Weighted clusters for the spin-1 Heisenberg model on the body-centred cubic lattice

Spins 1 sit on the infinite body-centred cubic lattice. Its 3D cell has one site (A), and A(1,0,0) is A shifted by (1,0,0) cells. Each cell's four bonds are equivalent, with J = 1: A–A(1,0,0), A–A(0,1,0), A–A(0,0,1), A–A(1,1,1).
H = Σ J Sᵢ·Sⱼ counts each bond once, with ħ = 1. Bound the ground-state energy per site, e.

Bounds are rounded outwards (lower ones down, upper ones up), and a tiny safety margin can shift even round values. Gaps and percentages come from the printed numbers.

Let c be the mean of ⟨S·S⟩ over the bonds. Then e = 4c. Adding angular momenta shows 8c ≥ −9 on an eight-arm star. Multiplying by 0.5 gives e ≥ −4.5000.

Any state bounds e from above. These repeat a unit along the given cell vectors, perhaps with commuting or disjoint gates on top, so that interval arithmetic can evaluate them on the infinite lattice.
optimized unit | repeated by | e ≤
two unentangled spins | (1,1,0) (1,0,1) (0,1,1) | −4 + 10⁻⁶
two spins with 8 commuting gates exp(−iθSᶻSᶻ), one a bond, in local axes | (1,1,0) (1,0,1) (0,1,1) | −4.2576
one 8-site cluster | (2,2,2) (1,0,−1) (0,2,0) | −4.1109
one 8-site cluster joined by two 3-site and one 2-site gate | (2,2,2) (1,0,−1) (0,2,0) | −4.1563

For Anderson's cluster bound, spread one cell's total coupling, 4 for c, over the matching terms in a cluster, to make an operator W. Averaged over its symmetry copies, ⟨W⟩ = e in the ground state, so e ≥ λ for its lowest eigenvalue λ. The weights can be tuned, and other terms added with weights that cancel over equivalent places, since neither changes that average. These are six of 31 clusters tried with tuned weights, each the best trade-off of bound and simplicity in its size range, except V, picked as a weaker contrast:
I, A with three of its eight neighbours: A, A(0,−1,0), A(0,0,−1), A(1,1,1)
II, A with four of its eight neighbours: A, A(−1,0,0), A(0,−1,0), A(0,0,−1), A(1,1,1)
III, A with six of its eight neighbours: A, A(0,−1,0), A(0,0,−1), A(1,1,1), A(0,1,0), A(0,0,1), A(−1,−1,−1)
IV, A with seven of its eight neighbours: A, A(−1,0,0), A(0,−1,0), A(0,0,−1), A(1,1,1), A(0,1,0), A(0,0,1), A(−1,−1,−1)
V, a bond with two of its 14 neighbours and four further sites: A, A(1,0,0), A(−1,0,0), A(2,0,0), A(−2,0,0), A(3,0,0), A(−3,0,0), A(4,0,0)
VI, A with its eight neighbours: A, A(1,0,0), A(−1,0,0), A(0,1,0), A(0,−1,0), A(0,0,1), A(0,0,−1), A(1,1,1), A(−1,−1,−1)

The table has certified lower bounds on e, with the number of free weights in brackets. The gap is from a row's best bound to the best trial state's energy, relative to that energy's magnitude, 4.2576.
cluster | sites | bonds | equal weights | tuned weights | added pair terms | added four-site terms | gap | seconds
I | 4 | 3 | −5.3334 | none free | none free | none free | 25% | <0.1
II | 5 | 4 | −5.0001 | none free | none free | none free | 17% | <0.1
III | 7 | 6 | −4.6667 | none free | none free | none free | 9.6% | <0.1
IV | 8 | 7 | −4.5715 | −4.5715 (2) | −4.5715 (10) | −4.5715 (36) | 7.4% | 0.4
V | 8 | 7 | −5.7856 | −5.6702 (3) | −5.6685 (18) | −5.6685 (66) | 33% | 1
VI | 9 | 8 | −4.5001 | none free | none free | not run | 5.7% | 0.2
The 7 sites of III beat the 8 of V by 1.0018.

Number the sites of VI from 1 to 9. Equal weights put 0.5 for c on 1–2, 1–3, 1–4, 1–5, 1–6, 1–7, 1–8, 1–9. For total Sᶻ = 5, 6, 7, 8, 9, W's lowest levels are −4.5000, −4.5000, −4.5000, −0.5000, 4.0000, and no other sector goes below the least of them. Interval Cholesky factorization proves W ≥ −4.5001, so e ≥ −4.5001.

No cluster here improves on the −4.5000 worked out above. So −4.5000 ≤ e ≤ −4.2576, which is 0.2576 to 0.5000 below the unentangled state's −4. Quantum Monte Carlo on 1000 sites at temperature 1/20 gives an uncertified −4.2973 ± 0.0010, 84% of the way from the lower bound to the upper.